A one-dimensional mixture of one Bose gas and one Fermi gas with contact repulsion

Spinless particles fill an infinite line, with ħ = 1, total density 1 and pair potentials λc δ(x − x′). We bound the ground-state energy per particle, E, at λ = 0.05, 0.2, 0.5 and 5.

Species | Density | Mass | c with A | c with B
A (boson) | 0.8 | 1 | 6 | 2
B (fermion) | 0.2 | 0.5 | 2 | –

Bounds on E and e(γ) are rounded outwards (lower ones down, upper ones up). Gaps come from the printed numbers.

A Lieb–Liniger gas of density n, inverse mass μ and coupling g has the energy density μn³e(γ)/2, with γ = g/(μn). Here e rises from γ at weak coupling to π²/3, and is enclosed from its integral equation, at the unrounded γ. The lowest state of any symmetry is bosonic, so this is a lower bound for any set of species that share μ and g. Split H into such pieces, where the μ's of those that hold a species add to at most its 1/mass, and the g's of those that hold a pair to at most its λc. The pieces' energies add to a lower bound. Like fermions never meet, so their coupling counts as ∞.

λ | Piece | n | μ | g | γ | e(γ) ≥ | Energy
0.05 | AB | 1 | 0.26 | 0.1 | 0.385 | 0.2928 | 0.03806
0.05 | A | 0.8 | 0.74 | 0.2 | 0.338 | 0.2618 | 0.04960
0.05 | B | 0.2 | 1.74 | ∞ | ∞ | 3.289 | 0.02289
So E ≥ 0.1105.
0.2 | AB | 1 | 0.37 | 0.4 | 1.08 | 0.6782 | 0.12547
0.2 | A | 0.8 | 0.63 | 0.8 | 1.59 | 0.8973 | 0.14472
0.2 | B | 0.2 | 1.63 | ∞ | ∞ | 3.289 | 0.02144
So E ≥ 0.2916.
0.5 | AB | 1 | 0.42 | 1 | 2.38 | 1.175 | 0.2468
0.5 | A | 0.8 | 0.58 | 2 | 4.31 | 1.646 | 0.2444
0.5 | B | 0.2 | 1.58 | ∞ | ∞ | 3.289 | 0.0208
So E ≥ 0.512.
5 | AB | 1 | 0.95 | 10 | 10.5 | 2.346 | 1.114
5 | A | 0.8 | 0.05 | 20 | 500 | 3.263 | 0.042
5 | B | 0.2 | 1.05 | ∞ | ∞ | 3.289 | 0.014
So E ≥ 1.17.

From above, a group of species shares one Lieb–Liniger wavefunction, with μ averaged over its particles and g over its pairs. Groups that overlap are independent, and add the mean field λc n n′ for each two of their species. Separate domains divide the line; n is then the density inside one, and its energy is weighted by its share.

λ | Group | Domain (share) | n | μ | g | γ | e(γ) ≤ | Energy
0.05 | A | 1 (1) | 0.8 | 1 | 0.3 | 0.375 | 0.2866 | 0.07337
0.05 | B | 1 (1) | 0.2 | 2 | ∞ | ∞ | 3.290 | 0.02632
Mean field adds 0.01600, so E ≤ 0.1157.
0.2 | A | 1 (1) | 0.8 | 1 | 1.2 | 1.50 | 0.8624 | 0.22077
0.2 | B | 1 (1) | 0.2 | 2 | ∞ | ∞ | 3.290 | 0.02632
Mean field adds 0.06400, so E ≤ 0.3111.
0.5 | A | 1 (1) | 0.8 | 1 | 3 | 3.75 | 1.532 | 0.3922
0.5 | B | 1 (1) | 0.2 | 2 | ∞ | ∞ | 3.290 | 0.0263
Mean field adds 0.1600, so E ≤ 0.579.
5 | A | 1 (0.75) | 16/15 | 1 | 30 | 28.1 | 2.870 | 1.306
5 | B | 2 (0.25) | 0.8 | 2 | ∞ | ∞ | 3.290 | 0.421
So E ≤ 1.73.

Method | λ = 0.05 | λ = 0.2 | λ = 0.5 | λ = 5
E ≥, pieces of one species (0.02 s per λ) | 0.0996 | 0.2470 | 0.418 | 0.78
E ≥, pieces of up to two species (0.02 s) | 0.1105 | 0.2916 | 0.512 | 1.17
E ≤, all independent | 0.1157 | 0.3111 | 0.579 | 2.39
E ≤, one group | 1.9740 | 1.9740 | 1.974 | 1.98
E ≤, all apart | 0.2637 | 0.5835 | 0.935 | 1.73
E ≤, best grouping | 0.1157 | 0.3111 | 0.579 | 1.73
best gap/upper bound | 4.5% | 6.3% | 12% | 32%